Choosing moments to bound the energy of a seven-site cluster with 13 bonds in the Hubbard model

The seven sites have one orbital each, and the 13 bonds are 1–2–3–4–5–6, 1–6, 1–7, 2–5, 3–6, 3–7, 4–6, 4–7 and 5–7. The Hamiltonian is H = −Σ tᵢⱼhᵢⱼ + U Σ nᵢ↑nᵢ↓, where hᵢⱼ = Σσ (c†ᵢσ cⱼσ + h.c.) hops along a bond. The hopping tᵢⱼ is 1.5 on 1–6, 1–7, 2–3 and 2–5, and 1 on the other bonds, with U = 2.

E₀ is the lowest energy of this finite lattice model with eight electrons. Which of 12 families of constraints raise a lower bound on it most cheaply?

Bounds are rounded outwards (lower ones down, upper ones up). Unless stated otherwise, gaps and percentages come from the printed numbers.

The one-electron levels are −4.296, −0.679, −0.514, 0 (twice), 1.810 and 3.679, so eight free electrons leave an open shell, with two in the two orbitals at 0, at a total of −10.98. With the interaction, the best determinant found, which breaks spin symmetry with |n↑ − n↓| up to 0.57, gives E₀ ≤ −6.8936, and a Lanczos vector of spin 0 over 1225 determinants gives E₀ ≤ −7.1112. Their difference, 0.2176, serves as the correlation energy.

A ground state makes the matrix ⟨A†B⟩ positive semidefinite for A, B in any list of operators, and has ⟨A†(Σnᵢ − 8)⟩ = 0, so the least ⟨H⟩ under these conditions is a lower bound. The first list has 1, cᵢσ, nᵢ, nᵢ↑nᵢ↓, cᵢ↑cᵢ↓, the spins Sᵢ and their adjoints. Averaging over spin rotations and the eight permutations of the sites that preserve H leaves 52 unknown moments, and the bound is −8.9799. No state has the optimal moments found. They make site 3 empty, single and double with probabilities p₀ = 0.000, p₁ = 0.987 and p₂ = 0.013, for which Cauchy–Schwarz limits √(⟨h₂₃⟩² + ⟨h₃₄⟩² + ⟨h₃₆⟩² + ⟨h₃₇⟩²) to √(8p₁)(√p₀ + √p₂) = 0.32, yet they have √(1.071² + 0.792² + 0.256² + 0.256²) = 1.38.

At site 1 the equations of motion are
  [c₁↑, H] = −c₂↑ − 1.5c₆↑ − 1.5c₇↑ + 2n₁↓c₁↑,
  [n₁↓c₁↑, H] = 2n₁↓c₁↑ − (n₁↓c₂↑ − S⁻₁c₂↓ + c†₂↓c₁↑c₁↓) − 1.5(n₁↓c₆↑ − S⁻₁c₆↓ + c†₆↓c₁↑c₁↓) − 1.5(n₁↓c₇↑ − S⁻₁c₇↓ + c†₇↓c₁↑c₁↓).
They suggest some of these 12 candidates, each taken together with adjoints, spin-rotated images and i ↔ j:
- Hubbard operators: nᵢ↓cᵢ↑ on the 7 sites
- bond hops: c†ᵢσ cⱼσ′ on the 13 bonds
- bond pairs: cᵢσ cⱼσ′ on the 13 bonds
- spin-dressed electrons: Sᶻᵢcⱼ↑ + S⁻ᵢcⱼ↓ on the 13 bonds
- charge-dressed electrons: nᵢcⱼ↑ on the 13 bonds
- pair-dressed holes: c†ⱼ↓cᵢ↑cᵢ↓ on the 13 bonds
- spin-3/2 operators: S⁺ᵢcⱼ↓ on the 13 bonds
- spin twists: Sᵢ×Sⱼ on the 13 bonds
- distant spin dressings: Sᶻᵢcₖ↑ + S⁻ᵢcₖ↓ on the 8 pairs i, k two bonds apart
- distant hops: c†ᵢσ cₖσ′ on the 8 pairs i, k two bonds apart
- two-site density matrices: ρ ⪰ 0 on the 13 bonds
- three-site density matrices: ρ ⪰ 0 on the 28 connected triples

Each round tries every candidate left. The table gives the share of the remaining gap that it closes, and in brackets the moments that it adds. Of those that close at least 2% and a third of the round's largest share, the best per added moment is kept. A row ends when its family is kept. We stop after six rounds. Figures for sets whose bounds aren't printed use unrounded values.

candidate | round 1 | round 2 | round 3 | round 4 | round 5 | round 6
Hubbard operators | 67% (18)
bond hops | 41% (91) | 0% (85) | 3% (72) | 1% (53) | 3% (36) | 1% (28)
bond pairs | 20% (51) | 0% (45) | 0% (45) | 0% (37) | 0% (29) | 5% (18)
spin-dressed electrons | 0% (85) | 71% (96) | 78% (126)
charge-dressed electrons | 20% (83) | 15% (94) | 15% (142) | 16% (153)
pair-dressed holes | 30% (77) | 4% (95) | 4% (131) | 6% (153) | 31% (199)
spin-3/2 operators | 0% (80) | 0% (72) | 0% (54) | 0% (0) | 0.5% (0) | 0.4% (0)
spin twists | 0% (16) | 0% (16) | <0.1% (16) | 0% (16) | 0% (16) | 0% (16)
distant spin dressings | 0% (52) | 74% (59)
distant hops | 3% (62) | <0.1% (57) | 0.4% (48) | 1% (33) | 0% (24) | 0% (24)
two-site density matrices | 26% (10) | 4% (0) | 0.4% (0) | 1% (0) | 0% (0) | 0% (0)
three-site density matrices | 52% (390) | 65% (372) | 27% (354) | 22% (291) | 27% (237) | 35% (173)

round | added | moments | largest block | seconds for the kept set | E₀ ≥ | gap/correlation energy
1 | Hubbard operators | 70 | 6 | 0.05 | −7.7366 | 287%
2 | distant spin dressings | 129 | 11 | 0.08 | −7.2725 | 74%
3 | spin-dressed electrons | 255 | 18 | 0.2 | −7.1463 | 16%
4 | charge-dressed electrons | 408 | 25 | 0.5 | −7.1407 | 14%
5 | pair-dressed holes | 607 | 32 | 0.8 | −7.1316 | 9.4%
6 | three-site density matrices | 780 | 32 | 0.8 | −7.1245 | 6.1%

The distant spin dressings work together with the Hubbard operators: they raise the bound by under 0.001 in round 1, but by 0.4641 in round 2. Once the distant spin dressings are in, the gain from three-site density matrices falls from 0.406 to 0.043. Leaving one family out of the final set multiplies its gap by 22 (Hubbard operators), 4.5 (distant spin dressings), 4.6 (spin-dressed electrons), 1.31 (charge-dressed electrons), 1.63 (pair-dressed holes) and 1.53 (three-site density matrices).

Here are some uncertified moments of the optima found, beside the symmetry-averaged trial state's. Spin correlations are left out where the energy needn't fix them yet.

moment | round 1 | round 2 | round 6 | trial state
⟨n₁⟩ | 1.263 | 1.295 | 1.330 | 1.332
⟨n₃⟩ | 1.103 | 1.062 | 1.042 | 1.040
⟨n₄⟩ | 1.062 | 1.161 | 1.172 | 1.176
⟨n₁↑n₁↓⟩ | 0.327 | 0.367 | 0.407 | 0.411
⟨n₃↑n₃↓⟩ | 0.160 | 0.168 | 0.166 | 0.167
⟨n₄↑n₄↓⟩ | 0.172 | 0.276 | 0.292 | 0.298
⟨h₁₂⟩ | 0.281 | 0.438 | 0.404 | 0.396
⟨h₁₆⟩ | 1.077 | 1.039 | 1.064 | 1.070
⟨h₃₄⟩ | 0.727 | 0.740 | 0.730 | 0.731
⟨h₃₆⟩ | 0.254 | 0.250 | 0.240 | 0.236
⟨S₁·S₂⟩ | – | – | −0.014 | −0.012
⟨S₁·S₆⟩ | – | – | −0.158 | −0.156
⟨S₃·S₄⟩ | – | – | −0.064 | −0.061
⟨S₃·S₆⟩ | – | – | −0.212 | −0.226

The mean occupations per one-electron orbital, each rounded on its own, are:

level | round 1 | round 2 | round 6 | trial state
−4.296 | 2.000 | 1.991 | 1.988 | 1.987
−0.679 | 1.894 | 1.859 | 1.945 | 1.956
−0.514 | 1.719 | 1.938 | 1.967 | 1.973
0.000 | 1.171 | 1.067 | 1.005 | 1.000
1.810 | 0.036 | 0.053 | 0.068 | 0.063
3.679 | 0.009 | 0.024 | 0.023 | 0.022

With the multipliers checked in interval arithmetic, the families kept give −7.1245 ≤ E₀ ≤ −7.1112. For other values of U, here is the bracket with the first list and Hubbard operators, and the share of it that one more family closes.

U | −8 | −2 | 1 | 4 | 8 | 16
E₀ ≤ | −36.438 | −16.486 | −8.970 | −3.785 | 1.805 | 11.034
E₀ ≥ | −37.638 | −17.038 | −9.262 | −4.953 | 0.038 | 8.984
bond hops | 0% | 0% | 0% | 0% | 0% | 0%
bond pairs | 0% | 0% | 0% | 0% | 0% | 0%
spin-dressed electrons | 10% | 14% | 73% | 62% | 55% | 53%
charge-dressed electrons | 32% | 25% | 13% | 14% | 12% | 11%
pair-dressed holes | 12% | 9% | 4% | 4% | 4% | 3%
spin-3/2 operators | 0% | 0% | 0% | 0% | 0% | 0%
spin twists | 0% | 0% | 0% | 0% | 0% | 0%
distant spin dressings | 18% | 42% | 80% | 67% | 56% | 45%
distant hops | 0% | 0% | 0% | 1% | 2% | 2%
two-site density matrices | 0% | 0% | 1% | 8% | 9% | 17%
three-site density matrices | 54% | 60% | 71% | 57% | 50% | 50%